Pairing of 32 active spin-½ fermions in momentum shells of a periodic square: quasi-spin bounds

Above two frozen levels, the model keeps five levels at ε = 0, 2, 3, 6, 7 (in model units), with room for Ω = 4, 4, 8, 4, 4 time-reversed pairs. All 32 spin-½ fermions are paired (seniority 0). With p_j pairs in level j, and S₊ = Σ S_j₊ creating a pair in any state,
H = 4 p₂ + 6 p₃ + 12 p₄ + 14 p₅ − G S₊S₋, G = 0.8.
Bound the lowest energy E in this sector.

Bounds are rounded outwards (lower ones down, upper ones up), and the terms that go into them to the safe side. Gaps come from the printed numbers, unless stated otherwise.

The levels are quasi-spins 2, 2, 4, 2, 2, with S_j₊S_j₋ = p_j(Ω_j − p_j + 1). The Fermi sea p = (4, 4, 8, 0, 0) gives E ≤ 64 − 0.8·(4·1 + 4·1 + 8·1) = 51.2. The total quasi-spin is ≤ 12, so its Casimir gives S₊S₋ ≤ 16·9 = 144 and E ≥ 64 − 0.8·144 = −51.2. The state φ that attains 144 fills each level to 2/3, and has energy (2/3)·168 − 115.2 ≤ −3.2.

Schur complement. The state φ draws 16 of 24 places without replacement, so its energy variance is (16·8/23)·[1712/24 − (168/24)²] ≤ 124.29. Orthogonal to φ the quasi-spin is ≤ 11, so S₊S₋ ≤ 15·8 and H ≥ 64 − 0.8·120 = −32. The lower root of (−3.2 − E)(−32 − E) = 124.29 gives E ≥ −35.9.

Pair vibrations (RPA). Close the lowest three levels, with 16 pairs and energy 64. Let b = S_j₋/√Ω_j above and S_j₊/√Ω_j below. Then b†b is at most the number of excitations and [b, b†] ≤ 1, so Bogoliubov's sum of squares for true bosons, if stable, still bounds H from below. Give the bosons the coupling 0.16, and bound the other 0.64 of G by the Casimir. The modes solve
4/z + 4/(z − 4) + 8/(z − 6) + 4/(12 − z) + 4/(14 − z) = 1/0.16.
At z = 8.69 the left side is at most 0.4603 + 0.8529 + 2.9740 + 1.2085 + 0.7533 < 1/0.16, so this chemical potential is stable, and the roots below that are ≤ 0.49, 4.43 and 8.69. Their shifts from the closed levels give the zero-point energy, so E ≥ 64 − (0.49 − 0) − (4.43 − 4) − (8.69 − 6) − 0.64·144 ≥ −31.8.

Two-level pieces. Write H as a sum of four pieces, each with one step of the spectrum and a share of G, so that E is at least the sum of their minima. With q pairs above level k, a piece is tridiagonal in q, for two quasi-spins that Perron–Frobenius makes maximal.
k | piece | quasi-spins | q | lowest ≥
1 | 4 q − 0.136 S₊S₋ | 2, 10 | 12 to 16 | 31.16
2 | 2 q − 0.12 S₊S₋ | 4, 8 | 8 to 16 | 2.51
3 | 6 q − 0.432 S₊S₋ | 8, 4 | 0 to 8 | −34.76
4 | 2 q − 0.112 S₊S₋ | 10, 2 | 0 to 4 | −12.09
Piece 1 has diagonal (32.768, 37.04, 41.856, 47.216, 53.12) and off-diagonal −0.136·(√416, √588, √540, √320). Shifted by −31.16, its pivots are 1.61, 1.09, 0.764, 2.98, 20 > 0.
Piece 4 has diagonal (−8.96, −8.528, −7.648, −6.32, −4.544) and off-diagonal −0.112·(√320, √540, √588, √416). Shifted by 12.09, its pivots are 3.13, 2.28, 1.47, 0.754, 0.62 > 0.
Summing all four, E ≥ −13.18.

Barta. No off-diagonal element of H is positive, so E is at least the least local energy Hψ/ψ of any ψ > 0. With the amplitude Π x_j^p_j on each placement of the 16 pairs, Hψ/ψ = Σ 2ε_j p_j − G[16 + (Σ p_j/x_j)(Σ (Ω_j − p_j) x_j)]. For x = 1, 0.85, 0.78, 0.54, 0.51, the five lowest of the 355 fillings p and the highest are
(4, 4, 8, 0, 0): 64 − 0.8·(16 + 18.963·4.2) ≥ −12.52
(4, 4, 4, 4, 0): 88 − 0.8·(16 + 21.242·5.16) ≥ −12.49
(4, 4, 0, 4, 4): 120 − 0.8·(16 + 23.957·6.24) ≥ −12.40
(4, 3, 1, 4, 4): 122 − 0.8·(16 + 24.0621·6.31) ≥ −12.27
(4, 4, 7, 1, 0): 70 − 0.8·(16 + 19.5321·4.44) ≥ −12.18
(0, 4, 8, 0, 4): 120 − 0.8·(16 + 22.806·6.16) ≥ −5.19
So E ≥ −12.52.

The projected BCS state (S₁₊ + 0.83 S₂₊ + 0.75 S₃₊ + 0.54 S₄₊ + 0.48 S₅₊)¹⁶|0⟩/16! has a squared norm of about 18.9, the t¹⁶ coefficient of (1 + t)⁴ (1 + 0.6889 t)⁴ (1 + 0.5625 t)⁸ (1 + 0.2916 t)⁴ (1 + 0.2304 t)⁴. It has ⟨p⟩ ≈ 3.25, 2.99, 5.64, 2.18, 1.94 and, from unrounded values, Σ 2ε_j⟨p_j⟩ ≤ 99.0953 and ⟨S₊S₋⟩ ≥ 135.9646, so E ≤ 99.0953 − 0.8·135.9646 ≤ −9.676. Barta's least and greatest local energies Hψ/ψ for a converged ψ > 0 (355 components, 10 ms) give −9.681 ≤ E ≤ −9.680, with ⟨p⟩ ≈ 3.25, 2.99, 5.64, 2.18, 1.94. That upper bound is a gain of 60.88 on the sea, of which this projected state misses 0.0066%.

The column G = 0.8 gives the gap from each lower bound above to −9.680, as a share of that gain. The other two use their own gains, and retuned, unrounded bounds.
method | G = 0.2 | G = 0.8 | G = 3.2 | time
Casimir | 1504% | 68% | 13% | <1 ms
Schur | 1373% | 43% | 0.60% | <1 ms
bosons | 251% | 36% | 7.3% | 80 ms
two-level pieces | 142% | 5.7% | 0.27% | 30 ms
Barta | 237% | 4.7% | 0.18% | 30 ms